Bounds on the lowest ²E′ and ⁴A₂′ levels of three electrons on six charges 3/4 (triangle with its midpoints, R = 2.5 bohr)

Three electrons move in the continuum around fixed point charges: X(1), X(2) and X(3) form an equilateral triangle of side 2R, and X(4), X(5) and X(6) are the midpoints of the sides opposite them, in that order, where R = 2.5. In atomic units Ĥ = h₁ + h₂ + h₃ + 1/r₁₂ + 1/r₁₃ + 1/r₂₃, with h = −∇²/2 − (3/4)/r_X(1) − (3/4)/r_X(2) − (3/4)/r_X(3) − (3/4)/r_X(4) − (3/4)/r_X(5) − (3/4)/r_X(6). Energies omit the Coulomb energy among the centres, 9·(9/16)/2.5 + 3·(9/16)/4.33 + 3·(9/16)/5 ≈ 2.752. The point group is D3h, with X(1) at (2.89, 0, 0) and X(4) at (−1.44, 0, 0) and the others placed by symmetry. In each of the sectors ²E′ (transforming like x) and ⁴A₂′ (transforming like y(3x² − y²)), the levels are E₀ ≤ E₁ ≤ …, with each multiplet counted once. Enclose E₀.

Bounds are rounded outwards (lower ones and ρ down, upper ones up). Percentage gaps come from the printed numbers.

The simplest bound unites the centres. With the hydrogen-like g_A = −∇²/2 − 4.5/r_A, h = (1/6)g_X(1) + (1/6)g_X(2) + (1/6)g_X(3) + (1/6)g_X(4) + (1/6)g_X(5) + (1/6)g_X(6), so dropping the repulsion and filling each g's shells gives at least −22.78125 for doublets (1s² 2s) and −15.1875 for quartets (1s 2s 2p). The states of h below −0.468 are counted by the eigenvalues above 1 of its Birman–Schwinger kernel. Expanding that in 1224 Sturmians, with a bound on the rest, shows that eigenvalue number 29 is at most 0.978, so there are only 28: 6×a₁′ + 6×e′ + 3×a₂″ + 3×e″ + a₂′. Gaussian orbitals |i⟩ approximate those, and 2×a₁′ + e′ + e″ more allow for correlation. Bounds on their residuals prove h ≥ Σ eᵢ|i⟩⟨i| − 0.468(1 − P), where P projects on all 34. These are the main ones used below, with their radius about the centre of charge, their mean inverse distance from each kind of centre (which shows where they sit) and their e:

orbital | √⟨r²⟩ | ⟨1/r_X(1)⟩ | ⟨1/r_X(4)⟩ | e
1a₁′ | 1.86 | 0.36 | 0.62 | −1.7985
1e′ | 2.49 | 0.40 | 0.51 | −1.4434
1a₂″ | 2.71 | 0.30 | 0.40 | −1.1124
2a₁′ | 3.27 | 0.42 | 0.38 | −1.1005
2e′ | 3.0 | 0.40 | 0.44 | −1.0907
1e″ | 3.6 | 0.28 | 0.32 | −0.8330
3e′ | 4.4 | 0.26 | 0.31 | −0.7771

Without repulsion a configuration has its bare energy, the sum of its e. Bazley's projection restores part of the repulsion: by Cauchy–Schwarz, 1/r₁₂ is at least the operator that is (Q r₁₂ Q)⁻¹ on a set Q of orbital pairs and 0 elsewhere. One use of it is to split Ĥ into pairs, as half the sum of hᵢ + hⱼ + 2/rᵢⱼ. Each term is then above −2.634 (³E′) as a triplet and −2.779 (¹A₁′) as a singlet. That gives (3/4)(−2.634 − 2.779) ≥ −4.060 for doublets, which have on average 3/2 pairs of each kind, and (3/2)(−2.634) ≥ −3.951 for quartets, whose three pairs are all triplets. With the three projected repulsions kept together, a state with an electron outside P is only known to lie above the other two electrons' bound plus that electron's −0.468. That is a ceiling on the bounds, at −3.147 − 0.468 = −3.615 for doublets and −2.924 − 0.468 = −3.392 for quartets. With all pairs in Q, the sectors with the lowest bounds are:

sector | lowest configuration | bare | configurations | E₀ ≥
²E′ | (1a₁′)² 1e′ | −1.7985 − 1.7985 − 1.4434 = −5.0404 | 2278 | −3.917
²A₁′ | (1a₁′)² 2a₁′ | −1.7985 − 1.7985 − 1.1005 = −4.6975 | 1225 | −3.665
²A₂″ | (1a₁′)² 1a₂″ | −1.7985 − 1.7985 − 1.1124 = −4.7094 | 1118 | −3.629
²A₂′ | 1a₁′ (1e′)² | −1.7985 − 1.4434 − 1.4434 = −4.6853 | 1050 | ceiling
²E″ | (1a₁′)² 1e″ | −1.7985 − 1.7985 − 0.8330 = −4.4300 | 2089 | ceiling
⁴A₂′ | 1a₁′ (1e′)² | −1.7985 − 1.4434 − 1.4434 = −4.6853 | 523 | −3.758
⁴E′ | 1a₁′ 1e′ 2a₁′ | −1.7985 − 1.4434 − 1.1005 = −4.3424 | 1009 | −3.468
⁴A₁′ | 1a₁′ 1e′ 2e′ | −1.7985 − 1.4434 − 1.0907 = −4.3326 | 495 | −3.459
⁴E″ | 1a₁′ 1e′ 1a₂″ | −1.7985 − 1.4434 − 1.1124 = −4.3543 | 982 | −3.437
⁴A₂″ | 1a₁′ 1e′ 1e″ | −1.7985 − 1.4434 − 0.8330 = −4.0749 | 506 | ceiling

The next bare energies in ²E′ are (1a₁′)² 2e′ at −4.6877, 1a₁′ (1e′)² at −4.6853 and (1a₁′)² 3e′ at −4.3741. The next bare energies in ⁴A₂′ are 1a₁′ 1e′ 2e′ at −4.3326, 1a₁′ 1e′ 3e′ at −4.0190 and (1e′)² 2a₁′ at −3.9873. With Q limited to pairs of the lowest orbitals (71 s in all), the ceiling and the first two levels' bounds are:

orbitals | ²E′ ceiling | E₀ ≥ | E₁ ≥ | ⁴A₂′ ceiling | E₀ ≥ | E₁ ≥
3 | −3.638 | −4.261 | −4.043 | −3.411 | −4.034 | −3.981
4 | −3.636 | −4.259 | −4.043 | −3.411 | −4.034 | −3.981
5 | −3.627 | −4.250 | −4.027 | −3.404 | −4.027 | −3.981
9 | −3.625 | −3.935 | −3.934 | −3.400 | −3.771 | −3.709
13 | −3.622 | −3.929 | −3.747 | −3.396 | −3.767 | −3.521
18 | −3.619 | −3.926 | −3.731 | −3.395 | −3.764 | −3.506
28 | −3.618 | −3.923 | −3.699 | −3.394 | −3.762 | −3.462
31 | −3.616 | −3.919 | −3.695 | −3.392 | −3.759 | −3.458
34 | −3.615 | −3.917 | −3.693 | −3.392 | −3.758 | −3.458

For a normalized ψ of K symmetrized correlated Gaussians, λ = ⟨Ĥ⟩ is an upper bound and r = (Ĥ − λ)ψ is the residual. If λ < ρ ≤ E₁, then (Ĥ − E₀)(Ĥ − ρ) ≥ 0, which gives Temple's E₀ ≥ λ − ‖r‖²/(ρ − λ). Even with half its kinetic energy, h is certified to stay above −2.2. So with T the electrons' kinetic energy and any s > 0, Ĥ + c ≥ (T + s)/2 for c = 6.6 + s/2. Dividing the product by Ĥ + c discounts the residual's short wavelengths, and gives the weighted bound E₀ ≥ λ − μ(ρ + c)/(ρ − λ) for a certified μ ≥ 2⟨r|(T + s)⁻¹|r⟩. Both norms are rounded up far enough to cover the rounding of λ.

²E′ has ρ = −3.693, s = 1 and c = 7.1:

K | λ | ‖r‖² | μ | Temple's bound | weighted bound | seconds
1 | −3.730 | 0.568 | 0.217 | −19.1 | −23.712 | 0.3
2 | −3.761 | 0.538 | 0.175 | −11.68 | −12.530 | 0.6
4 | −3.819 | 0.465 | 0.102 | −7.51 | −6.578 | 1.3
8 | −3.864 | 0.346 | 0.0488 | −5.89 | −4.837 | 3.5
16 | −3.882 | 0.266 | 0.0242 | −5.29 | −4.319 | 10
32 | −3.889 | 0.190 | 0.0109 | −4.859 | −4.079 | 34
64 | −3.8936 | 0.115 | 0.00421 | −4.467 | −3.9652 | 130

In the last row ρ − λ = 0.2006, so the weighted bound subtracts 0.00421·3.407/0.2006 ≤ 0.0716.

⁴A₂′ has ρ = −3.458, s = 1 and c = 7.1:

K | λ | ‖r‖² | μ | Temple's bound | weighted bound | seconds
1 | −3.628 | 0.504 | 0.158 | −6.60 | −7.013 | 0.3
2 | −3.695 | 0.475 | 0.0880 | −5.70 | −5.048 | 0.6
4 | −3.725 | 0.342 | 0.0371 | −5.01 | −4.232 | 1.5
8 | −3.737 | 0.258 | 0.0185 | −4.662 | −3.979 | 3.8
16 | −3.7442 | 0.176 | 0.00709 | −4.360 | −3.8345 | 12
32 | −3.7466 | 0.102 | 0.00238 | −4.101 | −3.7767 | 37
64 | −3.74745 | 0.0533 | 0.000768 | −3.932 | −3.75712 | 130

In the last row ρ − λ = 0.28945, so the weighted bound subtracts 0.000768·3.642/0.28945 ≤ 0.00967.

Here are the lower bounds together. In brackets is each one's gap to the best upper bound, relative to the ionization energy (the ion's ground energy, from a separate trial function, less this level's upper bound: −3.134 + 3.893 = 0.759 for ²E′) and the mean electron repulsion (0.855 for ⁴A₂′).

method | ²E′ | ⁴A₂′
united centres | −22.782 (2489%) | −15.188 (1338%)
bare | −5.0404 (151%) | −4.6853 (110%)
pairs | −4.060 (22%) | −3.951 (24%)
Bazley, 34 orbitals | −3.917 (3.1%) | −3.758 (1.2%)
Temple | −4.467 (76%) | −3.932 (22%)
weighted | −3.9652 (9.4%) | −3.75712 (1.1%)
E₀ ∈ | [−3.917, −3.8936] | [−3.75712, −3.74745]

⁴A₂′ − ²E′ is in [0.13648, 0.16955], and the first row whose bound on ⁴A₂′ proves that order is "Bazley, 34 orbitals". Adding at most 2.753 for the centres puts ²E′ below −1.140, at least 0.296 below separated centres with one 1s electron on a charge 3/4, one 1s electron on another charge 3/4 and one 1s electron on another charge 3/4 (−9/32 − 9/32 − 9/32 = −0.84375), which is not the only way to break up. Adding at most 2.753 for the centres puts ⁴A₂′ below −0.994, at least 0.150 below separated centres with one 1s electron on a charge 3/4, one 1s electron on another charge 3/4 and one 1s electron on another charge 3/4. The lowest doublet is ²E′, as the same methods give ²A₁′ ≥ −3.665, ²A₂″ ≥ −3.629 and at least −3.615 in every other sector. The lowest quartet is ⁴A₂′, as the same methods give ⁴E′ ≥ −3.468, ⁴A₁′ ≥ −3.459, ⁴E″ ≥ −3.437 and at least −3.392 in every other sector. The last trial functions have these means, which are not bounds (Σ runs over the electrons or their pairs, and equivalent centres are averaged):

state | kinetic energy | r₁₂ | Σ1/rᵢⱼ | Σ1/r_X(1) | Σ1/r_X(4)
²E′ | 1.130 | 3.62 | 0.993 | 1.153 | 1.521
⁴A₂′ | 1.324 | 3.95 | 0.855 | 1.197 | 1.437